The transverse-field Ising model on a strip of 10 edge-sharing triangles, at Γ = 1.5

With Pauli matrices on 12 sites, H = C − Γ Σ Xᵢ and C = Σ J ZᵢZⱼ over 21 bonds:
J = 1 on the path 1–2–…–12, 1–3, 2–4, 3–5, 4–6, 5–7, 6–8, 7–9, 8–10, 9–11, 10–12
Bound the lowest energy E₀.

Bounds are rounded outwards (lower ones down, upper ones up), and the values g(b) are rounded down before they are summed. Errors come from the printed bounds.

C is least, −11, in 2 configurations, such as {2,3,6,7,10,11} down, which frustrates 2–3, 4–5, 6–7, 8–9, 10–11. So −11 − 12×1.5 = −29 ≤ E₀ ≤ −18, the energy with every X = 1. Give each site half of its bonds' energy, of size at most ½Σ|J|. Xᵢ anticommutes with that, so E₀ ≥ −2×√(1.5² + 1²) − 2×√(1.5² + 1.5²) − 8×√(1.5² + 2²) ≥ −27.849. That ignores frustration. Sharing out only 0.5C, and bounding the rest by C's minimum, E₀ ≥ −0.5×11 − 2×√(1.5² + 0.5²) − 2×√(1.5² + 0.75²) − 8×√(1.5² + 1²) ≥ −26.439.

No off-diagonal element is positive, so E₀ ≥ min Hψ/ψ over configurations, for any ψ > 0 (Barta). Take ψ = r^(C/2) with r = 0.781. If flipping site i raises C by 2bᵢ, then Hψ/ψ = Σ g(bᵢ) with g(b) = −b/2 − 1.5×0.781ᵇ, which is at least −2.559 at b = 4, −2.215 at 3, −1.915 at 2, −1.672 at 1, −1.5 at 0, −1.421 at −1, −1.46 at −2, −1.649 at −3, −2.032 at −4. The worst configuration at each value of C:
C | configurations | down spins of the worst | Hψ/ψ
−11 | 2 | {2,3,6,7,10,11} | 10g(2) + 2g(1) ≥ −22.494
−9 | 52 | {1,4,7,10,11} | 2g(4) + 4g(2) + 2g(1) + 4g(0) ≥ −22.122
−7 | 230 | {1,4,7,10} | 3g(4) + g(2) + g(1) + 6g(0) + g(−1) ≥ −21.685
−5 | 510 | {2,3,6,9} | 2g(4) + 3g(2) + g(1) + 3g(0) + g(−1) + 2g(−2) ≥ −21.376
−3 | 718 | {1,4,5,8} | g(4) + 5g(2) + g(1) + g(0) + 3g(−2) + g(−3) ≥ −21.335
−1 | 726 | {2,3,6,7} | 6g(2) + g(1) + g(0) + 2g(−2) + g(−3) + g(−4) ≥ −21.263
1 | 624 | {1,4,7} | 2g(4) + g(2) + g(1) + 3g(0) + 3g(−2) + g(−3) + g(−4) ≥ −21.266
3 | 492 | {2,3,6} | g(4) + 3g(2) + g(1) + g(0) + 3g(−2) + g(−3) + 2g(−4) ≥ −21.569
5 | 312 | {1,4,5} | 4g(2) + g(1) + g(0) + 2g(−2) + g(−3) + 3g(−4) ≥ −21.497
7 | 192 | {2,5} | g(4) + g(3) + 3g(0) + 3g(−2) + g(−3) + 3g(−4) ≥ −21.399
9 | 134 | {1,4} | g(4) + g(2) + g(1) + g(0) + 3g(−2) + g(−3) + 4g(−4) ≥ −21.803
11 | 54 | {2,3} | 2g(2) + g(1) + g(0) + 2g(−2) + g(−3) + 5g(−4) ≥ −21.731
13 | 22 | {2…11} | 2g(2) + 2g(−1) + 2g(−2) + 6g(−4) ≥ −21.784
15 | 22 | {2} | g(3) + g(0) + 3g(−2) + g(−3) + 6g(−4) ≥ −21.936
17 | 4 | {1} | g(2) + g(−1) + 2g(−2) + g(−3) + 7g(−4) ≥ −22.129
21 | 2 | {} | 2g(−2) + 2g(−3) + 8g(−4) ≥ −22.474
So Barta's bound is E₀ ≥ −22.494.

The eigenvector certifies −20.55661 ≤ E₀ ≤ −20.55660. It has mean X ≈ 0.89, and weight ≈ 0.010 on the 2 minima of C. Optimized Barta and Rayleigh bounds, with sizes counted after symmetry, and errors from that upper end relative to the 2.5566 that it gains below −18:
  log ψ ∝ C (1 parameter): −22.490 (76%) and −20.472 (3.3%)
  a weight per bond (11 parameters): −21.689 (44%) and −20.493 (2.5%)
  + ZᵢZⱼ at distance 2 (20 parameters, 0.3 s): −20.959 (16%) and −20.5488 (0.31%)
  + all ZᵢZⱼ (36 parameters, 0.5 s): −20.798 (9.4%) and −20.5545 (0.082%)
  + any function of each bᵢ (45 parameters, 1 s): −20.660 (4.0%) and −20.5561 (0.020%)
Minimizing ⟨H⟩ subject only to ⟨O†O⟩ ≥ 0 needs no enumeration. It gives −20.787 (9.0%; 114 moments) with O spanned by 1 and single Paulis, −20.787 (9.0%; 296 moments) with bond ZZ too and −20.5656 (0.35%; 2251 moments, 4 s) with all bond strings.

The two simple lower bounds at other fields, each retuned, with wC shared out among the sites and the rest bounded by C's minimum:
Γ | w | anticommutation ≥ | r | Barta ≥ | E₀ ≤
0.25 | 0.1 | −13.59 | 0.52 | −11.94 | −11.22
1 | 0.35 | −21.30 | 0.722 | −17.66 | −15.50
3 | 1 | −41.88 | 0.8667 | −38.74 | −37.44
10 | 1 | −121.91 | 0.9533 | −120.96 | −120.49